Local energies for a lattice exciton on a graph of five sites and five bonds

The bonds ⟨ij⟩ are 1–2, 2–3, 2–4, 2–5, 4–5. An electron hops with amplitude −t and a hole with −t′. They have energy U on the same site and V on bonded sites. Enclose the lowest eigenvalue E₀ for
  (a) t = 1 on 1–2, 2–3 and 2 elsewhere; t′ = 1 on 2–4, 2–5 and 2 elsewhere; U = −8; V = 0
  (b) t = 1; t′ = 4; U = −8; V = −1

Bounds are rounded outwards (lower ones down, upper ones up). Percentages come from the rounded numbers as printed.

(a) Let ψ depend on the particles' sites, in the order named. No off-diagonal element is positive, so by Perron–Frobenius some ground state is nonnegative and has every symmetry. Up to the site permutations (1 3) and (4 5), the amplitudes (with their weights) are ψ₁ on [1,1] (2), ψ₂ on [1,2] (2), ψ₃ on [1,3] (2), ψ₄ on [1,4] (4), ψ₅ on [2,1] (2), ψ₆ on [2,2] (1), ψ₇ on [2,4] (2), ψ₈ on [4,1] (4), ψ₉ on [4,2] (2), ψ₁₀ on [4,4] (2), ψ₁₁ on [4,5] (2). The weight w counts the configurations that share an amplitude. H is symmetric for the squared norm Σ wψ², and ⟨H⟩ = Σ wψ(Hψ)/Σ wψ². On the amplitudes, H acts as
  (Hψ)₁ = −8ψ₁ − 2ψ₂ − ψ₅
  (Hψ)₂ = −2ψ₁ − 2ψ₃ − 2ψ₄ − ψ₆
  (Hψ)₃ = −2ψ₂ − ψ₅
  (Hψ)₄ = −ψ₂ − 2ψ₄ − ψ₇
  (Hψ)₅ = −ψ₁ − ψ₃ − 2ψ₆ − 4ψ₈
  (Hψ)₆ = −2ψ₂ − 4ψ₅ − 8ψ₆ − 2ψ₇ − 4ψ₉
  (Hψ)₇ = −2ψ₄ − ψ₆ − 2ψ₇ − 2ψ₁₀ − 2ψ₁₁
  (Hψ)₈ = −2ψ₅ − 2ψ₈ − 2ψ₉
  (Hψ)₉ = −2ψ₆ − 4ψ₈ − 2ψ₉ − ψ₁₀ − ψ₁₁
  (Hψ)₁₀ = −2ψ₇ − ψ₉ − 8ψ₁₀ − 4ψ₁₁
  (Hψ)₁₁ = −2ψ₇ − ψ₉ − 4ψ₁₀
The row sums are −11, −7, −3, −4, −8, −20, −9, −6, −10, −15, −7, so E₀ ≥ −20 (Gershgorin).

For any positive ψ, the lowest level is a weighted average of the entry-by-entry ratios Hψ/ψ, as the overlap of ψ with that nonnegative ground state shows. So the least ratio is a lower bound (Barta), while ⟨H⟩ is an upper bound. ψ = (1, 1, 1, 1, 2, 6, 2, 1, 3, 4, 2) gives Hψ = (−12, −12, −4, −5, −18, −74, −24, −12, −28, −47, −23), with ratios of about −12, −12, −4, −5, −9, −12.33, −12, −12, −9.33, −11.75, −11.5. The least gives E₀ ≥ −37/3 ≥ −12.3334, and ⟨H⟩ = (−24 − 24 − 8 − 20 − 72 − 444 − 96 − 48 − 168 − 376 − 92)/(2 + 2 + 2 + 4 + 8 + 36 + 8 + 4 + 18 + 32 + 8) = −343/31 ≤ −11.0645.

ψ = (4, 3, 1, 2, 5, 20, 7, 3, 8, 14, 7) gives Hψ = (−43, −34, −11, −14, −57, −232, −80, −32, −89, −162, −78), with ratios of about −10.75, −11.33, −11, −7, −11.4, −11.6, −11.43, −10.67, −11.125, −11.57, −11.14. The least gives E₀ ≥ −58/5 = −11.6, and ⟨H⟩ = (−344 − 204 − 22 − 112 − 570 − 4640 − 1120 − 384 − 1424 − 4536 − 1092)/(32 + 18 + 2 + 16 + 50 + 400 + 98 + 36 + 128 + 392 + 98) = −7224/635 ≤ −11.3763.

Hence −11.6 ≤ E₀ ≤ −11.3763, a gap of 6.6% of the trial energy's depth below the best unsymmetrized configuration (at −8). Numerically (uncertified) E₀ ≈ −11.4144, so the lower bound has 83% of the slack.

(b) Now
  (Hψ)₁ = −8ψ₁ − 4ψ₂ − ψ₅
  (Hψ)₂ = −4ψ₁ − ψ₂ − 4ψ₃ − 8ψ₄ − ψ₆
  (Hψ)₃ = −4ψ₂ − ψ₅
  (Hψ)₄ = −4ψ₂ − 4ψ₄ − ψ₇
  (Hψ)₅ = −ψ₁ − ψ₃ − ψ₅ − 4ψ₆ − 2ψ₈
  (Hψ)₆ = −2ψ₂ − 8ψ₅ − 8ψ₆ − 8ψ₇ − 2ψ₉
  (Hψ)₇ = −2ψ₄ − 4ψ₆ − 5ψ₇ − ψ₁₀ − ψ₁₁
  (Hψ)₈ = −ψ₅ − ψ₈ − 4ψ₉
  (Hψ)₉ = −ψ₆ − 8ψ₈ − 2ψ₉ − 4ψ₁₀ − 4ψ₁₁
  (Hψ)₁₀ = −ψ₇ − 4ψ₉ − 8ψ₁₀ − 5ψ₁₁
  (Hψ)₁₁ = −ψ₇ − 4ψ₉ − 5ψ₁₀ − ψ₁₁
The row sums are −13, −18, −5, −9, −9, −28, −13, −6, −19, −18, −11, so E₀ ≥ −28.

ψ = (2, 2, 1, 1, 2, 6, 3, 1, 3, 3, 2) gives Hψ = (−26, −28, −10, −15, −31, −98, −46, −15, −40, −49, −32), with ratios of about −13, −14, −10, −15, −15.5, −16.33, −15.33, −15, −13.33, −16.33, −16. The least gives E₀ ≥ −49/3 ≥ −16.3334, and ⟨H⟩ = (−104 − 112 − 20 − 60 − 124 − 588 − 276 − 60 − 240 − 294 − 128)/(8 + 8 + 2 + 4 + 8 + 36 + 18 + 4 + 18 + 18 + 8) = −1003/66 ≤ −15.1969.

ψ = (4, 5, 2, 3, 6, 19, 9, 3, 8, 9, 6) gives Hψ = (−58, −72, −26, −41, −94, −298, −142, −41, −119, −143, −92), with ratios of about −14.5, −14.4, −13, −13.67, −15.67, −15.68, −15.78, −13.67, −14.875, −15.89, −15.33. The least gives E₀ ≥ −143/9 ≥ −15.8889, and ⟨H⟩ = (−464 − 720 − 104 − 492 − 1128 − 5662 − 2556 − 492 − 1904 − 2574 − 1104)/(32 + 50 + 8 + 36 + 72 + 361 + 162 + 36 + 128 + 162 + 72) ≤ −15.3708.

Hence −15.8889 ≤ E₀ ≤ −15.3708, a gap of 7.0% of the trial energy's depth below the best unsymmetrized configuration (at −8). Numerically E₀ ≈ −15.4348, so the lower bound has 88% of the slack.